Γ₈⊗(e + t₂) Jahn–Teller model with anharmonicity: bounds on ⟨N⟩

An electronic quartet is coupled to five degenerate vibrations aᵢ through Hermitian 4×4 matrices with ΓᵢΓₖ + ΓₖΓᵢ = 2δᵢₖ. Their number of quanta, N = Σaᵢ†aᵢ, has no cut-off, and in units of one quantum
H = N + 0.2N(N − 1) + 0.2ΣᵢΓᵢ(aᵢ + aᵢ†).
Enclose ⟨N⟩ in the lowest of the states that H connects to a state with no quanta.

Bounds are rounded outwards (lower ones down, upper ones up), and pivots are rounded down. Widths come from the printed numbers.

With A = ΣΓᵢaᵢ, anticommutation gives AA† + A†A = 2N + 5. So repeated A† generates a chain from N = 0, along which A†A takes the values 0, 5, 2, 7, 4, …. In this chain d(n) = ⟨n|H|n⟩ and β(n) = ⟨n−1|H|n⟩², counting sites from 0.
d(2j) = 2j + 0.2(2j)(2j−1) = 0.8j² + 1.6j, β(2j) = 0.04(2j).
d(2j+1) = (2j+1) + 0.2(2j+1)(2j) = 0.8j² + 2.4j + 1, β(2j+1) = 0.04(2j+5).
Thus d = 0, 1, 2.4, 4.2, 6.4, 9, 12, 15.4, … and β = 0, 0.2, 0.08, 0.28, 0.16, 0.36, 0.24, 0.44, ….

The lowest state is a trial state for H + εN, whose lowest level therefore obeys E(ε) ≤ E(0) + ε⟨N⟩. So E(0) is needed from above, and E(±ε) from below. The state ψ = (100, −39, 4, −1) has Σψ² = 11538 and Σdψ² = 1521 + 38.4 + 4.2 = 1563.6, and the links subtract 2(3900√0.2 + 156√0.08 + 4√0.28) ≥ 3580.7, so ⟨H⟩ ≤ (1563.6 − 3580.7)/11538 ≤ −0.1748. Its own value of N, (1521 + 32 + 3)/11538 ≈ 0.135, is no bound.

For ε = 0.05, d(2j) = 0.8j² + 1.7j and d(2j+1) = 0.8j² + 2.5j + 1.05. For any weight q > 0, a link can lower the energy by at most qψ(n)² + (β/q)ψ(n−1)², by a completed square. So H ≥ diag R, with R(n) = d(n) − q(n) − β(n+1)/q(n+1) and q(0) = 0. The weights q(2j) = 2j and q(2j+1) = 0.5(2j+5) give
R(2j) = 0.8j² + 1.7j − 2j − 0.08 = 0.8j² − 0.3j − 0.08,
R(2j+1) = 0.8j² + 2.5j + 1.05 − 0.5(2j+5) − 0.04 = 0.8j² + 1.5j − 1.49.
Beyond site 3, R(n) ≥ R(4) = 2.52 ≥ x = −0.1685, so there the pivots of H − x, eliminated inwards by p(n) = d(n) − x − β(n+1)/p(n+1), are at least q(n). From q(4) = 4, rounding down:
p(3): 4.5185 − 0.16/4 → 4.4785
p(2): 2.6685 − 0.28/4.4785 → 2.6059
p(1): 1.2185 − 0.08/2.6059 → 1.1878
p(0): 0.1685 − 0.2/1.1878 → 0.0001
All are positive, so E(0.05) ≥ −0.1685.

For ε = −0.05, d(2j) = 0.8j² + 1.5j and d(2j+1) = 0.8j² + 2.3j + 0.95. The same q gives R(2j) = 0.8j² − 0.5j − 0.08 and R(2j+1) = 0.8j² + 1.3j − 1.59. Beyond site 3, R(n) ≥ R(4) = 2.12 ≥ x = −0.1822, and from q(4) = 4:
p(3): 4.2322 − 0.16/4 → 4.1922
p(2): 2.4822 − 0.28/4.1922 → 2.4154
p(1): 1.1322 − 0.08/2.4154 → 1.099
p(0): 0.1822 − 0.2/1.099 → 0.0002
So E(−0.05) ≥ −0.1822.

Hence ⟨N⟩ ≥ (−0.1685 + 0.1748)/0.05 = 0.126 and ⟨N⟩ ≤ (−0.1748 + 0.1822)/0.05 = 0.148. With more digits in the energies, and ⟨N⟩ ≈ 0.136 as the scale:
last site kept | ε | lower | upper | width/⟨N⟩
1 | ±0.1 | 0.07 | 0.20 | 0.96
1 | ±0.01 | −0.39 | 0.66 | 7.7
1 | ±0.001 | −5.1 | 5.4 | 77
3 | ±0.1 | 0.127 | 0.146 | 0.14
3 | ±0.01 | 0.1349 | 0.1371 | 0.016
3 | ±0.001 | 0.1348 | 0.1371 | 0.017
5 | ±0.1 | 0.127 | 0.146 | 0.14
5 | ±0.01 | 0.1350 | 0.1370 | 0.015
5 | ±0.001 | 0.13586 | 0.13605 | 0.0014

The curvature −E″(0) ≈ 0.19 adds about 0.19|ε| to the width at small ε, while errors in the energies are divided by |ε|. From the row with last site 5 and ε = ±0.001, 0.13586 ≤ ⟨N⟩ ≤ 0.13605.